Delsarte–Yudin bounds for 13 particles on the sphere S² with the double-Gaussian potential exp(−0.6r²) − 0.5 exp(−1.8r²)

N = 13 classical particles lie on the unit sphere in ℝ³, and r is the chord between two. The energy E sums exp(−0.6r²) − 0.5 exp(−1.8r²) over all 78 pairs, and E₀ is its minimum. Particles may coincide.

Bounds, including those on the energy's second difference in N, are rounded outwards (lower ones down, upper ones up). Gaps and the slack on the trial come from the printed bounds.

Write exp(−0.6r²) − 0.5 exp(−1.8r²) as f(t), with t = x·y = 1 − r²/2. The zonal polynomials of S² are P₁ = t, P₂ = (3t² − 1)/2, P₃ = (5t³ − 3t)/2, P₄ = (35t⁴ − 30t² + 3)/8, P₅ = (63t⁵ − 70t³ + 15t)/8, … By the addition theorem, each structure factor S_k = 1 + (2/13) Σ_pairs P_k(t) is a sum of squares. For h = Σ c_k P_k,
E = 84.5 c₀ − 6.5 h(1) + Σ_pairs (f − h) + 6.5 Σ_(k≥1) c_k S_k,
so E₀ ≥ 84.5 c₀ − 6.5 h(1) if h ≤ f and c₁, c₂, … ≥ 0. Numerically f = 0.309 + 0.266 P₁ + 0.0223 P₂ − 0.0462 P₃ − 0.0321 P₄ − 0.0133 P₅ − 0.00427 P₆ + … The negative P₃ term rules out h = f.

Linear programs find h, and interval arithmetic proves h ≤ f. The dual optimum (uncertified) gives a particle w partners at each contact point t, and its first negative S_k shows the least degree worth trying next.
degree | t (w) with w ≥ 0.01 | f(t) | lower bound | next S_k ≤ −0.002 (k ≤ 30) | seconds
1 | −0.337 (9.7), 1 (2.3) | 0.197, 0.5 | 19.8468 | – | 0.03

The best of 300 descents puts the particles on 4 sites, to within r = 0.02: 1 site holding 4 and 3 sites holding 3. Pairs of sites lie at t = −0.392 (×3), −0.270 (×3). Its S_k start 0.017, 0.19, 7.2, 3.3, 0.31, 5.2. Its verified energy gives 19.8468 ≤ E₀ ≤ 19.8996. Random positions average 24.139, so the correlation energy (the amount that the upper bound saves) is 4.239. Relative to the correlation energy, the gap is 1.2% at degree 1.

A short certificate is exactly
h = 0.27329 + 0.2267 P₁,
with h ≤ f proved on 8 subintervals. It has h(1) = 0.49999 against f(1) = 0.5, so E₀ ≥ 19.8430. Its slack on the trial is 0.0566. From unrounded values, S₁ supplies 45.4% of that. The table shares out the rest, assigning the trial's pairs to the nearest local minimum of f − h.
t | P₁ | f | h | pairs | share of slack
−0.337 | −0.337 | 0.19695 | 0.19689 | 63 | 54.3%
1 | 1 | 0.50000 | 0.49999 | 15 | 0.3%

The same h gives E₀ ≥ 0.136645N² − 0.249995N for every N.
N | lower | trial's sites × occupancy | upper
11 | 13.7841 | 3×3 + 1×2 | 13.8247
12 | 16.67694 | 4×3 | 16.68021
13 | 19.8430 | 1×4 + 3×3 | 19.8996
14 | 23.2824 | 2×4 + 2×3 | 23.3485
15 | 26.9952 | 3×4 + 1×3 | 27.0405
With the best bounds for 13, this puts E₀(14) − 2E₀(13) + E₀(12) between 0.16 and 0.34.

Must particles come close? If all pairs have r ≥ r₀, h ≤ f is only needed there, and degree 30 gives E ≥ 19.8492 for r₀ = 0.02, E ≥ 19.8620 for r₀ = 0.05 and E ≥ 19.9181 for r₀ = 0.1. The last exceeds the upper bound, so every ground state has a pair with r < 0.1.